Boundary terms in a cluster bound for the Hubbard model on the frustrated diamond chain at n = 13/9

Spin-½ electrons move on an infinite one-dimensional lattice with sites A, B and C in each cell. Each cell's bonds, with the far end's cell offset in brackets, are of two types:
  α (sides): A–B, A–C, B–A(1), C–A(1), with t = 1
  β (short diagonals): B–C, with t = 0.3
Coordination numbers are 4 for A, and 3 for B and C.

  H = −Σ_bonds t T_ij + Σ_sites U d_i,

with T_ij = Σ_σ (c†_iσ c_jσ + h.c.), n_i = n_i↑ + n_i↓ and d_i = n_i↑ n_i↓. Here U = 8. There are n = 13/9 electrons per site, or 13/3 per cell, and e is the ground-state energy per site.

Take the cluster B0 C0 A1 B1, with sites numbered 1 to 4 in that order. Sites are named by position, so B1 is site B of cell 1. Which equalities between the means of equivalent operators raise its lower bound on e most, starting from equal weights?

Bounds are rounded outwards (lower ones down, upper ones up). Gaps and percentages come from the printed numbers.

Averaging a ground state over the lattice's symmetries keeps its energy and gives equivalent terms equal means. The equivalent sites are B ~ C. So if a cluster operator h has the same total coefficient, for each type of term, as one cell of H − μ Σ n_i, then 3e − (13/3)μ = ⟨h⟩, which is at least the lowest level λ of h over all sectors of particle number and Sᶻ. Each bound has its own best μ, and a cluster's means refer to a mixture of the lowest states of h with the right density. The cluster has the bonds α 13 23 34, β 12. Equal weights give
  h = −(4/3)(T_13 + T_23 + T_34) − 0.3 T_12 + 8 d_3 + (16/3)(d_1 + d_2 + d_4) − μ[n_3 + (2/3)(n_1 + n_2 + n_4)],
and e ≥ 2.4955 at μ ≈ 7.90. The largest sector has 36 states. Some of the means that should agree are (uncertified)
  d_1 0.533, d_2 0.533, d_4 0.490;
  T_13 0.935, T_23 0.935, T_34 1.040;
  n_1 1.526, n_2 1.526, n_4 1.477.

Upper bounds come from trial states. Uncorrelated sites, filled at random so as to minimize just the on-site terms, have energy 32/9. A Hartree–Fock state (local spins up to 0.30, hardly any net spin) gives e ≤ 2.9168. Matrix-product states of bond dimension 16, 40 and 100 give e ≤ 2.7835, 2.7757 and 2.7742. A gap is the distance from a lower bound to 2.7742, relative to the energy 32/9 − 2.7742 ≈ 0.7814 gained over the uncorrelated sites.

If operators F and G are equivalent in the lattice, a multiple of F − G may be added to h, and the best one forces ⟨F⟩ = ⟨G⟩. We write S_i for the spin at i, X_ij = Σ_σ (c†_iσ c_jσ + h.c.) n_i,−σ, Y_ij = Σ_σ (c†_iσ c_jσ + h.c.)(n_i,−σ − n_j,−σ)², S_ij = ½ c†_i σ c_j + h.c. (σ being the Pauli matrices) and R_kij = c†_k↑ c†_k↓ (c_i↓ c_j↑ + c_j↓ c_i↑) + h.c. For the five types of operator whose means disagree most, among simple ones on up to three orbitals, imposing just the most violated relation gives
  n_2 T_34 − n_4 T_23, with mean 0.187: e ≥ 2.4971;
  n_1 T_34 − n_4 T_13, with mean 0.187: e ≥ 2.4971;
  Y_34 − Y_23, with mean 0.117: e ≥ 2.4983;
  T_34 − T_23, with mean 0.105: e ≥ 2.4982;
  n_4 S_2·S_3 − n_2 S_3·S_4, with mean 0.093: e ≥ 2.4973.
Each step below makes such trials and keeps the best, reoptimizing all coefficients. An arrow is a translation, and ~ another symmetry.
step | F | G | their sites | ⟨F⟩, ⟨G⟩ before | both after | lower bound | its rise as a share of the starting gap
1 | Y_34 | Y_23 | A1 B1 ~ C0 A1 | 0.467, 0.350 | 0.412 | 2.4983 | 1.0%
2 | T_34 | T_13 | A1 B1 ~ B0 A1 | 1.003, 0.926 | 0.974 | 2.4998 | 0.5%
3 | d_4 T_23 | d_2 T_34 | B1 C0 A1 ~ C0 A1 B1 | 0.661, 0.598 | 0.642 | 2.5021 | 0.8%
4 | n_2 T_13 | n_1 T_23 | C0 B0 A1 ~ B0 C0 A1 | 1.612, 1.495 | 1.571 | 2.5042 | 0.8%
5 | S_1·S_3 | S_3·S_4 | B0 A1 ~ A1 B1 | −0.130, −0.160 | −0.149 | 2.5056 | 0.5%
6 | R_123 | R_213 | B0 C0 A1 ~ C0 B0 A1 | −0.090, −0.104 | −0.097 | 2.5058 | 0.1%
7 | X_14 | X_41 | B0 B1 ~ B1 B0 | −0.628, −0.638 | −0.635 | 2.5060 | 0.1%
8 | S_1·S_34 | S_4·S_13 | B0 A1 B1 ~ B1 B0 A1 | 0.225, 0.219 | 0.240 | 2.5060 | 0%

Steps 1, 3, 4, 5, 6, 7 and 8 bring in operators that h did not contain. Rounded to three decimals, the final certificate, at μ = 7.675, adds to h
  0.232(Y_34 − Y_23) + 0.197(T_34 − T_13) + 0.263(d_4 T_23 − d_2 T_34) + 0.102(n_2 T_13 − n_1 T_23) + 0.313(S_1·S_3 − S_3·S_4) + 0.13(R_123 − R_213) + 0.074(X_14 − X_41) + 0.08(S_1·S_34 − S_4·S_13).
With 0, 1, 2, … electrons the lowest levels are about 0.00, −9.11, −16.08, −21.01, −25.16, −25.740, −25.740, −24.55, −22.05. The proved minimum gives e ≥ [−25.7401 + 7.675 × 13/3]/3 ≥ 2.5060.

Optimizing the weights of H's terms imposes 6 relations and gives 2.5017. Whole families, with P_ij = c†_i↑ c†_i↓ c_j↓ c_j↑ + h.c., add to that:
family | more relations | lower bound | share of that gap closed
+ X_ij | 7 | 2.5064 | 1.7%
+ S_i·S_j | 2 | 2.5060 | 1.6%
+ Y_ij | 2 | 2.5057 | 1.5%
+ n_i d_j | 7 | 2.5057 | 1.5%
+ n_k S_i·S_j | 3 | 2.5056 | 1.4%
+ d_i d_j | 2 | 2.5056 | 1.4%
+ n_i n_j | 2 | 2.5055 | 1.4%
+ d_k S_i·S_j | 3 | 2.5047 | 1.1%
+ S_k·S_ij | 3 | 2.5039 | 0.8%
+ n_k T_ij | 3 | 2.5030 | 0.5%
+ R_kij | 3 | 2.5030 | 0.5%
+ d_k T_ij | 3 | 2.5029 | 0.4%
+ P_ij | 2 | 2.5020 | 0.1%
+ the families on up to two orbitals together | 24 | 2.5065 | 1.8%
+ the families on up to three orbitals together | 42 | 2.5072 | 2.0%
The first eight families' largest mismatches at the optimized weights are X_32 0.704 against X_34 0.665; S_1·S_3 −0.128 against S_3·S_4 −0.174; Y_34 0.418 against Y_13 0.361; n_4 d_3 0.481 against n_1 d_3 0.453; n_4 S_1·S_3 −0.259 against n_1 S_3·S_4 −0.330; d_3 d_4 0.128 against d_1 d_3 0.100; n_3 n_4 1.895 against n_1 n_3 1.869; d_4 S_1·S_3 −0.132 against d_1 S_3·S_4 −0.156.
The last row took 0.1 s from a warm start, and the eight chosen relations reach 90% of its gain over their starting point.

The gap 0.2670 of the best bound splits among the terms of H by the difference of their uncertified means:
term | coefficient per site | mean in the bound | in the best trial state | part of the gap
d_i on A | 8/3 | 0.3564 | 0.4224 | 0.176
d_i on B and C | 16/3 | 0.5223 | 0.4732 | −0.262
T_ij on α bonds | −4/3 | 0.9734 | 0.7072 | 0.355
T_ij on β bonds | −0.1 | −0.6917 | −0.6736 | −0.002

Result: 2.5072 ≤ e ≤ 2.7742, a gap of 34%. The lower bound comes from adding the families on up to three orbitals together, by a separate certificate that is not shown. The best mean-field energy found, 2.9168, is too high by 0.1426 to 0.4096.